Moment hierarchy for the transverse-field Ising antiferromagnet on the bilayer prismatic pentagonal lattice, J = (1, 1, 1, 1, 1), h = 1

Spins 1/2 with Pauli matrices X, Y, Z sit on the infinite bilayer prismatic pentagonal lattice. Its 2D cell has six sites (A1, A2, B1 to B4), and B3(−1,0) is B3 shifted by (−1,0) cells. Each cell's 13 bonds form five symmetry classes:
class 1, J₁ = 1: B1–B3, B1–B3(−1,0), B2–B4, B2–B4(−1,0) (in a layer, making chains)
class 2, J₂ = 1: A1–B2, A1–B4(0,−1), A2–B1, A2–B3(0,−1) (in a layer, making three-site paths)
class 3, J₃ = 1: A1–A1(1,0), A2–A2(1,0) (in a layer, making chains)
class 4, J₄ = 1: B1–B2, B3–B4 (rungs, making dimers)
class 5, J₅ = 1: A1–A2 (rungs, making dimers)
H = Σ J ZᵢZⱼ − h Σ Xᵢ counts each bond once, with h = 1. Bound the ground-state energy per site, e.

Bounds and proved ranges are rounded outwards (lower ends down, upper ends up). Gaps and percentages come from the printed numbers.

Let z₁, z₂, z₃, z₄, z₅ be the means of ⟨ZZ⟩ over each class and x(A), x(B) those of ⟨X⟩ over each letter's sites. Then e = (2/3)z₁ + (2/3)z₂ + (1/3)z₃ + (1/3)z₄ + (1/6)z₅ − (1/3)x(A) − (2/3)x(B). Squares give a first bound. Products are symmetrized, so that anticommuting strings cancel, and a string outside H is bounded by ±1.
Call A1 site 0 and B2, B4(0,−1), A1(1,0), A1(−1,0), A2 sites 1 to 5, with T₁ = Z₀Z₁+Z₀Z₂, T₂ = Z₀Z₃+Z₀Z₄, T₃ = Z₀Z₅ and T₄ = X₀. For V = −2.4 − 0.3 T₁ − 0.5 T₂ − 0.5 T₃ + T₄,
  0 ≤ V² = 5.76 + 1.44 T₁ + 2.4 T₂ + 2.4 T₃ − 4.8 T₄ + 0.09 T₁² + 0.3 T₁T₂ + 0.3 T₁T₃ − 0.6 T₁T₄ + 0.25 T₂² + 0.5 T₂T₃ − T₂T₄ + 0.25 T₃² − T₃T₄ + T₄².
On average T₁ = 2z₂, T₂ = 2z₃, T₃ = z₅, T₄ = x(A), T₁² ≤ 4, T₁T₂ ≤ 4, T₁T₃ ≤ 2, T₁T₄ = 0, T₂² ≤ 4, T₂T₃ ≤ 2, T₂T₄ = 0, T₃² = 1, T₃T₄ = 0 and T₄² = 1, so 2.88 z₂ + 4.8 z₃ + 2.4 z₅ − 4.8 x(A) ≥ −11.17.
Call B1 site 0 and B3, B3(−1,0), A2, B2 sites 1 to 4, with T₁ = Z₀Z₁+Z₀Z₂, T₂ = Z₀Z₃, T₃ = Z₀Z₄ and T₄ = X₀. For V = −2.4 − 0.5 T₁ − 0.7 T₂ − 0.5 T₃ + T₄,
  0 ≤ V² = 5.76 + 2.4 T₁ + 3.36 T₂ + 2.4 T₃ − 4.8 T₄ + 0.25 T₁² + 0.7 T₁T₂ + 0.5 T₁T₃ − T₁T₄ + 0.49 T₂² + 0.7 T₂T₃ − 1.4 T₂T₄ + 0.25 T₃² − T₃T₄ + T₄².
On average T₁ = 2z₁, T₂ = z₂, T₃ = z₄, T₄ = x(B), T₁² ≤ 4, T₁T₂ ≤ 2, T₁T₃ ≤ 2, T₁T₄ = 0, T₂² = 1, T₂T₃ ≤ 1, T₂T₄ = 0, T₃² = 1, T₃T₄ = 0 and T₄² = 1, so 4.8 z₁ + 3.36 z₂ + 2.4 z₄ − 4.8 x(B) ≥ −11.6.
Multiplying by 5/72 and 5/36 and adding gives e ≥ −2.3869.

Any state bounds e from above. These repeat a unit along the given cell vectors, perhaps with commuting or disjoint gates on top, so that interval arithmetic can evaluate them on the infinite lattice.
optimized unit | repeated by | e ≤
twelve unentangled spins | (1,0) (1,−2) | −1.7153
twelve spins with 26 commuting gates exp(−iθSᶻSᶻ), one a bond, in local axes | (1,0) (1,−2) | −1.7361
one 14-site and one 10-site cluster | (2,0) (0,2) | −1.7347
one 14-site and one 10-site cluster joined by three 4-site and four 3-site gates | (2,0) (0,2) | −1.7407

The matrix ⟨P†Q⟩ over any list of operators is positive semidefinite in every state. A ground state averaged over symmetries keeps its energy, so entries can be equated under translations and 8 point operations, and many vanish or coincide by spin symmetries and time reversal. Optimizing over the remaining entries, or moments, is a semidefinite program, whose dual certificate is verified in interval arithmetic. Lists are centred on A1 and B1, with 1 included, and reach is the sum of an operator's sites' distances from the centre, in bonds. For example, with A1, B2, A1(1,0), A2 as sites 0 to 3, the matrix's real part includes
P \ Q | Z₀ | Z₁ | Z₂ | Z₃ | iY₀
Z₀ | 1 | z₂ | z₃ | z₅ | x(A)
Z₁ | z₂ | 1 | ⟨Z₁Z₂⟩ | ⟨Z₁Z₃⟩ | 0
Z₂ | z₃ | ⟨Z₁Z₂⟩ | 1 | ⟨Z₂Z₃⟩ | 0
Z₃ | z₅ | ⟨Z₁Z₃⟩ | ⟨Z₂Z₃⟩ | 1 | 0
iY₀ | x(A) | 0 | 0 | 0 | 1

rung | operators added (how many at each centre) | moments | e ≥ | relative gap to −1.7407 | seconds
1 | X, Y, Z to reach 1 (18+15); H's own bond strings to reach 1 (5+4) | 56 | −2.3089 | 33% | <0.1
2 | X, Y, Z to reach 3 (132+102); H's own bond strings to reach 4 (27+20) | 524 | −1.9441 | 12% | 0.5
3 | other Pauli strings on bonds to reach 1 (40+32) | 1080 | −1.9285 | 11% | 1
4 | X, Y, Z to reach 4 (228+189); H's own bond strings to reach 6 (71+53); other Pauli strings on bonds to reach 4 (216+160) | 4155 | −1.9249 | 11% | 33

Starting from rung 3's −1.9285, each group of operators is either dropped or extended by one shell, and the extensions' gains were used to choose rung 4:
operators | e ≥ if dropped | next reach (how many) | moments | e ≥ if extended
X, Y, Z | −2.2893 | 4 (228+189) | 1733 | −1.9278
H's own bond strings | −1.9285 | 5 (61+46) | 1416 | −1.9285
other Pauli strings on bonds | −1.9441 | 3 (184+136) | 2541 | −1.9252
Dropping X, Y, Z costs most, 0.3608 or 192% of that rung's gap. Of the extensions that were run, that of other Pauli strings on bonds gains most, 0.0033 or 1.8% of that rung's gap.

Rung 4 raises the −2.3869 worked out above to −1.9249, with a separate certificate that isn't printed. So −1.9249 ≤ e ≤ −1.7407, which is 0.0254 to 0.2096 below the unentangled state's −1.7153. Minimizing and maximizing a mean under rung 3 and e ≤ −1.7407 bounds it too.
symmetry-averaged mean | rung 4, uncertified | best trial state | proved range
z₁ | −0.761 | −0.896 | ≤ −0.062
z₂ | −0.670 | −0.514 | −0.994 to −0.102
z₃ | −0.660 | 0.083 | not run
z₄ | −0.909 | −0.899 | not run
z₅ | −0.928 | −0.634 | not run
x(A) | 0.270 | 0.649 | not run
x(B) | 0.304 | 0.311 | −0.108 to 0.745
ZZ on A1–B1 (2 steps) | 0.668 | not run | 0.088 to 0.994
ZZ on A1–A2(1,0) (2 steps) | 0.659 | not run | ≥ −0.663
ZZ on A1–B3 (3 steps) | −0.342 | not run | −0.846 to 0.143
ZZ on A1–B1(1,0) (3 steps) | −0.051 | not run | not run
ZZ on A1–B3(1,0) (4 steps) | −0.192 | not run | not run

At other values of h, rung 3 and a state with commuting gates, its repeating unit and angles chosen afresh for each row, give these bounds, beside some of the rung's uncertified means:
h | e ≥ | e ≤ | relative gap | x(A) | x(B) | ZZ on A1–B1
0.25 | −1.7901 | −1.5167 | 18% | 0.07 | 0.07 | 0.73
0.5 | −1.8172 | −1.5653 | 16% | 0.14 | 0.15 | 0.71
0.75 | −1.8630 | −1.6399 | 14% | 0.21 | 0.23 | 0.70
1.25 | −2.0143 | −1.8513 | 8.8% | 0.36 | 0.40 | 0.63
1.5 | −2.1214 | −1.9846 | 6.9% | 0.44 | 0.49 | 0.58
2 | −2.4026 | −2.2982 | 4.5% | 0.61 | 0.67 | 0.44